Three quarks of masses 3/2, 3 and 8 with a Coulomb strength of 0.4

In the 3D continuum (ħ = 1), with no exchange symmetry imposed, H = p₁²/3 + p₂²/6 + p₃²/16 + Σ (rᵢⱼ − 0.4/rᵢⱼ). Bound the lowest energy E at zero total momentum.

Final and intermediate bounds are rounded outwards (lower ones down, upper ones up), with their coefficients rounded in the safe direction. Gaps come from the printed numbers.

1. Sharing the kinetic energy. Each of these momenta is conjugate to its pair's separation, and is squared using p₁ + p₂ + p₃ = 0:
k₁₂ = 5p₁/8 − 3p₂/8, k₁₂² = 5p₁²/8 + 3p₂²/8 − 15p₃²/64
k₁₃ = 3p₁/4 − p₃/4, k₁₃² = 3p₁²/4 − 3p₂²/16 + p₃²/4
k₂₃ = 0.6p₂ − 0.4p₃, k₂₃² = −0.24p₁² + 0.6p₂² + 0.4p₃²
The kinetic energy is at least 0.296k₁₂² + 0.252k₁₃² + 0.171k₂₃², term by term:
p₁²: (5/8)·0.296 + (3/4)·0.252 − 0.24·0.171 ≤ 1/3
p₂²: (3/8)·0.296 − (3/16)·0.252 + 0.6·0.171 ≤ 1/6
p₃²: −(15/64)·0.296 + (1/4)·0.252 + 0.4·0.171 ≤ 1/16

2. The pairs. H is at least the sum of three pair Hamiltonians, each its ak² plus its potential. If φu > 0 and Q = r(h − ε)(φu)/φ ≥ 0, then h ≥ ε, by Barta's inequality. The polynomial u is the series solution of Q = 0, cut off and rounded down.
As 0.296 ≥ 1/3.38, pair 12 is at least h/3.38, with h = −∇² − 1.352/r + 3.38r.
ε = 3.27, φ = exp(−3.2r): Q = −ru″ − (2 − 6.4r)u′ + (5.048 − 13.51r + 3.38r²)u.
Then u = 1 + 2.52r + 2.55r² + 1.23r³ gives Q ≥ 0.008 + 0.03896r + 0.0872r² + 3.892r³ − 7.999r⁴ + 4.157r⁵ ≥ 0, as 7.999² ≤ 4·3.892·4.157.
As 0.252 ≥ 1/3.97, pair 13 is at least h/3.97, with h = −∇² − 1.588/r + 3.97r.
ε = 3.40, φ = exp(−3.4r): Q = −ru″ − (2 − 6.8r)u′ + (5.212 − 14.96r + 3.97r²)u.
Then u = 1 + 2.606r + 2.723r² + 1.350r³ gives Q ≥ 0.005272r + 0.009316r² + 4.1859r³ − 9.3857r⁴ + 5.3595r⁵ ≥ 0, as 9.3857² ≤ 4·4.1859·5.3595.
As 0.171 ≥ 1/5.85, pair 23 is at least h/5.85, with h = −∇² − 2.34/r + 5.85r.
ε = 3.35, φ = exp(−4r): Q = −ru″ − (2 − 8r)u′ + (5.66 − 19.35r + 5.85r²)u.
Then u = 1 + 2.83r + 3.21r² + 1.71r³ gives Q ≥ 0.0478r + 0.0981r² + 5.160r³ − 14.31r⁴ + 10.00r⁵ ≥ 0, as 14.31² ≤ 4·5.160·10.00.
So E ≥ 3.27/3.38 + 3.40/3.97 + 3.35/5.85 ≥ 2.396.

3. A Gaussian. Take ψ = exp(−(2r₁₂² + 3r₁₃² + 5r₂₃²)/2), and read its coefficients as conductances, with Laplacian
L = [5, −2, −3; −2, 7, −5; −3, −5, 8].
With node 3 grounded, its inverse is [7, 2; 2, 5]/31.
The resistances Rᵢⱼ are 8 (12), 7 (13) and 5 (23), over 31. Each component of rᵢⱼ has the variance Rᵢⱼ/2, so ⟨r⟩ = 2√(R/π) and ⟨1/r⟩ = 2/√(πR), while ⟨pᵢ²⟩ = 3Lᵢᵢ/2. The kinetic energy is (3/4)(5/(3/2) + 7/3 + 8/8) = 5, Σ⟨1/r⟩ = 2√(31/π)·(1/√8 + 1/√7 + 1/√5) ≥ 7.4054, and Σ⟨r⟩ = 2(√8 + √7 + √5)/√(31π) ≤ 1.5626.

4. The upper bound. Stretching that state by t gives ⟨H⟩ ≤ 5/t² + 1.5626t − 2.9621/t. At t = 1.5, E ≤ 2.592.

Result: 2.396 ≤ E ≤ 2.592. The gap is 8.8% of the trial state's kinetic energy, 5/1.5² ≈ 2.22. Exact pair levels, which guided each ε, would give 2.475, and a basis of Gaussians gives 2.512 (both uncertified).

Second case. With no exchange symmetry imposed, H = p₁²/3 + p₂²/6 + p₃²/16 + Σ (rᵢⱼ − 1/rᵢⱼ).

1. Sharing the kinetic energy.
k₁₂ = 2p₁/3 − p₂/3, k₁₂² = 2p₁²/3 + p₂²/3 − 2p₃²/9
k₁₃ = 3p₁/4 − p₃/4, k₁₃² = 3p₁²/4 − 3p₂²/16 + p₃²/4
k₂₃ = 2p₂/3 − p₃/3, k₂₃² = −2p₁²/9 + 2p₂²/3 + p₃²/3
The kinetic energy is at least 0.277k₁₂² + 0.252k₁₃² + 0.182k₂₃², term by term:
p₁²: (2/3)·0.277 + (3/4)·0.252 − (2/9)·0.182 ≤ 1/3
p₂²: (1/3)·0.277 − (3/16)·0.252 + (2/3)·0.182 ≤ 1/6
p₃²: −(2/9)·0.277 + (1/4)·0.252 + (1/3)·0.182 ≤ 1/16

2. The pairs.
As 0.277 ≥ 1/3.62, pair 12 is at least h/3.62, with h = −∇² − 3.62/r + 3.62r.
ε = −0.86, φ = exp(−3.4r): Q = −ru″ − (2 − 6.8r)u′ + (3.18 − 10.7r + 3.62r²)u.
Then u = 1 + 1.59r + 0.861r² gives Q ≥ 0.0022r + 1.054r² − 3.457r³ + 3.116r⁴ ≥ 0, as 3.457² ≤ 4·1.054·3.116.
As 0.252 ≥ 1/3.97, pair 13 is at least h/3.97, with h = −∇² − 3.97/r + 3.97r.
ε = −1.45, φ = exp(−3.6r): Q = −ru″ − (2 − 7.2r)u′ + (3.23 − 11.51r + 3.97r²)u.
Then u = 1 + 1.615r + 0.8890r² gives Q ≥ 0.00045r + 1.0544r² − 3.8209r³ + 3.5293r⁴ ≥ 0, as 3.8209² ≤ 4·1.0544·3.5293.
As 0.182 ≥ 1/5.50, pair 23 is at least h/5.50, with h = −∇² − 5.5/r + 5.50r.
ε = −4.92, φ = exp(−4.4r): Q = −ru″ − (2 − 8.8r)u′ + (3.3 − 14.44r + 5.5r²)u.
Then u = 1 + 1.65r + 0.920r² gives Q ≥ 0.005r + 0.902r² − 4.210r³ + 5.06r⁴ ≥ 0, as 4.210² ≤ 4·0.902·5.06.
So E ≥ −0.86/3.62 − 1.45/3.97 − 4.92/5.50 ≥ −1.498.

3. A Gaussian. Take ψ = exp(−(2r₁₂² + 3r₁₃² + 6r₂₃²)/2), and read its coefficients as conductances, with Laplacian
L = [5, −2, −3; −2, 8, −6; −3, −6, 9].
With node 3 grounded, its inverse is [8, 2; 2, 5]/36.
The resistances Rᵢⱼ are 9 (12), 8 (13) and 5 (23), over 36. The kinetic energy is (3/4)(5/(3/2) + 8/3 + 9/8) = 171/32, Σ⟨1/r⟩ = 2√(36/π)·(1/√9 + 1/√8 + 1/√5) ≥ 7.6781, and Σ⟨r⟩ = 2(√9 + √8 + √5)/√(36π) ≤ 1.5167.

4. The upper bound. Stretching that state by t gives ⟨H⟩ ≤ 171/(32t²) + 1.5167t − 7.6781/t. At t = 1.12, E ≤ −0.896.

Result: −1.498 ≤ E ≤ −0.896. The gap is 14.1% of the trial state's kinetic energy, (171/32)/1.12² ≈ 4.26. Exact pair levels would give −1.424, and a basis of Gaussians gives −1.264 (both uncertified).